The best shape of cluster for the extended Hubbard model on the square lattice with diagonal bonds at n = 1

Spin-½ electrons move on an infinite two-dimensional lattice. The bond vectors, in the lattice basis, are of two types:
  α (sides): (1,0), (0,1), with t = 1, V = 3
  β (diagonals): (1,1), (1,−1), with t = 0.25, V = 0.75
Each site has eight bonds.

  H = Σ_bonds [−t T_ij + V q_i q_j] + Σ_sites (U/2) q_i²,

with T_ij = Σ_σ (c†_iσ c_jσ + h.c.) and q_i = n_i − 1. Here U = 12. There is n = 1 electron per site, and e is the ground-state energy per site.

Which of these clusters of six sites gives the highest lower bound on e? Sites are named by position, so 10 is the site at (1,0).
  (a) 00 02 04 11 13 21
  (b) 00 02 11 21 31 41
  (c) 02 03 10 11 21 31
  (d) 00 01 02 11 20 22
  (e) 01 02 10 11 13 23
  (f) 01 02 03 10 11 12
  (g) 00 01 02 10 11 20
  (h) 01 02 10 11 12 21
  (i) 00 01 02 10 11 12

Bounds are rounded outwards (lower ones down, upper ones up), and a tiny safety margin can shift even round values. Gaps come from the printed numbers.

Averaging a ground state over the lattice's symmetries keeps its energy and gives equivalent terms equal means. So if a cluster operator h has the same total coefficient, for each type of term, as one cell of H − μ Σ q_i, then e = ⟨h⟩, which is at least the lowest level λ of h over all sectors of particle number and Sᶻ. Each bound has its own best μ, and a cluster's means refer to a mixture of the lowest states of h with the right density. A cell has two α bonds and two β bonds, so with the sites numbered as listed, equal weights are:
cluster | bonds | shape | weight of a bond (α, β) | of a site
(a) | α 46, β 14 24 25 35 | tree | 2, 1/2 | 1/6
(b) | α 34 45 56, β 13 23 | tree | 2/3, 1 | 1/6
(c) | α 12 34 45 56, β 14 35 | triangle, three dangling sites | 1/2, 1 | 1/6
(d) | α 12 23 24, β 14 34 45 46 | two triangles, two dangling sites | 2/3, 1/2 | 1/6
(e) | α 12 14 34 56, β 13 24 25 | two triangles, two dangling sites | 1/2, 2/3 | 1/6
(f) | α 12 15 23 26 45 56, β 14 16 25 36 | six triangles | 1/3, 1/2 | 1/6
(g) | α 12 14 23 25 45 46, β 15 24 35 56 | six triangles | 1/3, 1/2 | 1/6
(h) | α 12 14 25 34 45 46, β 13 15 24 36 56 | seven triangles | 1/3, 2/5 | 1/6
(i) | α 12 14 23 25 36 45 56, β 15 24 26 35 | eight triangles | 2/7, 1/2 | 1/6

Upper bounds come from trial states. Uncorrelated sites, filled at random so as to minimize just the on-site terms, have energy 0. A Hartree–Fock state in a doubled cell (local spins up to 0.46, hardly any net spin) gives e ≤ −0.4146. Separate strips holding 3/4 of the bonds, in matrix-product states of bond dimension 120, give e ≤ −0.4081. A gap is the distance from a lower bound to −0.4146, relative to the energy 0.4146 gained over the uncorrelated sites.

Each bound is at its best μ. N lists the particle numbers in one optimal mixture, with uncertified probabilities.
cluster | equal weights | optimized weights | gap | N | seconds
(a) | −6.5337 | −4.1764 | 907% | 3 (0.043), 4 (0.126), 5 (0.263), 6 (0.120), 7 (0.301), 8 (0.090), 9 (0.055), others (0.002) | 3
(b) | −3.3430 | −2.5515 | 515% | 4 (0.37), 6 (0.26), 8 (0.37) | 0.7
(c) | −2.6227 | −1.6400 | 296% | 4 (0.005), 5 (0.120), 6 (0.746), 7 (0.116), 8 (0.006), others (0.007) | 6
(d) | −2.1943 | −1.1840 | 186% | 3 (0.03), 4 (0.09), 6 (0.69), 7 (0.11), 8 (0.08) | 0.8
(e) | −2.5494 | −1.6392 | 295% | 5 (0.137), 6 (0.724), 7 (0.137), others (0.002) | 2
(f) | −1.1810 | −0.8677 | 109% | 4 (0.015), 6 (0.960), 7 (0.020), others (0.005) | 1
(g) | −1.1749 | −0.8685 | 109% | 4 (0.012), 5 (0.010), 6 (0.944), 7 (0.034) | 1
(h) | −1.1474 | −0.7306 | 76% | 3 (0.007), 5 (0.042), 6 (0.922), 7 (0.013), 9 (0.015), others (0.001) | 1
(i) | −1.0069 | −0.8473 | 104% | 6 | 0.6

Cluster (h) is best after optimization, while with equal weights (i) is best. Here a cluster with more bonds always gives the better optimized bound. Reweighting helps (a) most, by 2.3573.

The weights of (a), at μ = 0, round to
  h = −2 T_46 − 0.25 T_14 − 0.25 T_24 + 0.13 q_1² + 0.16 q_2² + 2.24 q_4² + 3.47 q_6² + 6 q_4 q_6 + 0.75 q_1 q_4 + 0.75 q_2 q_4.
With 0, 1, 2, … electrons the lowest levels are about 13.50, 1.88, −4.178, −4.178, −4.178, −4.178, −4.178, −4.178, −4.178, −4.178, −4.178, 1.88, 13.50. The proved minimum gives e ≥ −4.1781. A separate certificate, not shown, has less rounded coefficients, and its own minimum over all particle numbers gives −4.1764.

The weights of (i), at μ = 0.4, round to
  h = −1.1(T_12 + T_23 + T_45 + T_56)/4 − 0.29(T_14 + T_36)/2 − 0.61 T_25 − 0.5(T_15 + T_24 + T_26 + T_35)/4 + 1.01(q_1² + q_3² + q_4² + q_6²)/4 + 4.99(q_2² + q_5²)/2 + 4.51(q_1 q_2 + q_2 q_3 + q_4 q_5 + q_5 q_6)/4 − 0.28(q_1 q_4 + q_3 q_6)/2 + 1.77 q_2 q_5 + 1.5(q_1 q_5 + q_2 q_4 + q_2 q_6 + q_3 q_5)/4 − 0.13(q_1 + q_3 + q_4 + q_6)/4 − 0.27(q_2 + q_5)/2.
The levels are about 13.90, 5.83, 0.33, −0.849, −0.71, −0.71, −0.847, −0.75, −0.811, −0.76, 0.15, 5.35, 13.10. The proved minimum gives e ≥ −0.8488. A separate certificate with less rounded coefficients gives −0.8473.

For (h), at μ = 0.5, h is the sum over rows of the coefficient times the average of the operators.
operators | equal share | mean at equal shares (uncertified) | optimized coefficient, rounded
T_ij on α bonds, total −2:
  T_12, T_25 | 1/3 | 1.02 | −0.18
  T_14, T_45 | 1/3 | 0.54 | −0.98
  T_34, T_46 | 1/3 | 1.03 | −0.84
T_ij on β bonds, total −0.5:
  T_13, T_56 | 2/5 | 0.02 | −0.15
  T_15 | 1/5 | 0.02 | −0.16
  T_24 | 1/5 | 0.02 | −0.12
  T_36 | 1/5 | 0.06 | −0.07
q_i², total 6:
  q_1², q_5² | 1/3 | 0.17 | 0.92
  q_2² | 1/6 | 0.24 | 0.24
  q_3², q_6² | 1/3 | 0.13 | 0.31
  q_4² | 1/6 | 0.31 | 4.53
q_i q_j on α bonds, total 6:
  q_1 q_2, q_2 q_5 | 1/3 | −0.11 | 0.65
  q_1 q_4, q_4 q_5 | 1/3 | −0.05 | 3.14
  q_3 q_4, q_4 q_6 | 1/3 | −0.11 | 2.21
q_i q_j on β bonds, total 1.5:
  q_1 q_3, q_5 q_6 | 2/5 | 0.0004 | 0.18
  q_1 q_5 | 1/5 | −0.01 | 0
  q_2 q_4 | 1/5 | 0.02 | 1.36
  q_3 q_6 | 1/5 | −0.01 | −0.04
q_i, total −0.5:
  q_1, q_5 | 1/3 | 0.01 | −0.12
  q_2 | 1/6 | −0.02 | −0.08
  q_3, q_6 | 1/3 | 0.03 | −0.07
  q_4 | 1/6 | −0.06 | −0.23
The levels are about 14.00, 2.44, −0.68, −0.736, −0.699, −0.733, −0.734, −0.733, −0.722, −0.729, −0.732, 1.90, 13.00. The proved minimum gives e ≥ −0.7358. A separate certificate with less rounded coefficients gives −0.7306. Equal weights let ⟨T_34⟩ exceed ⟨T_14⟩ by 0.49, and the optimum brings both to about 0.69.

The gap 0.3160 of (h) splits among the terms of H by the difference of their uncertified means:
term | coefficient per site | mean in the bound | in the best trial state | part of the gap
T_ij on α bonds | −2 | 0.6858 | 0.3887 | 0.594
T_ij on β bonds | −0.5 | 0.0378 | 0.0000 | 0.019
q_i² | 6 | 0.1597 | 0.0795 | −0.481
q_i q_j on α bonds | 6 | −0.0474 | −0.0189 | 0.171
q_i q_j on β bonds | 1.5 | −0.0092 | −0.0007 | 0.013

Two shapes can share H, each adding its own λ. Pairing (h) with (a), (b), (c), (d), (e), (f), (g) or (i) gains nothing at this precision.

Result: −0.7306 ≤ e ≤ −0.4146, a gap of 76%. The lower bound comes from the separate certificate for cluster (h).

With U and V set to zero, the optimized bounds become (a) −4.0621, (b) −3.1390, (c) −2.8285, (d) −2.4153, (e) −2.8285, (f) −2.0001, (g) −2.0001, (h) −2.0001 and (i) −2.0001, so now (f), (g), (h) and (i) tie for best.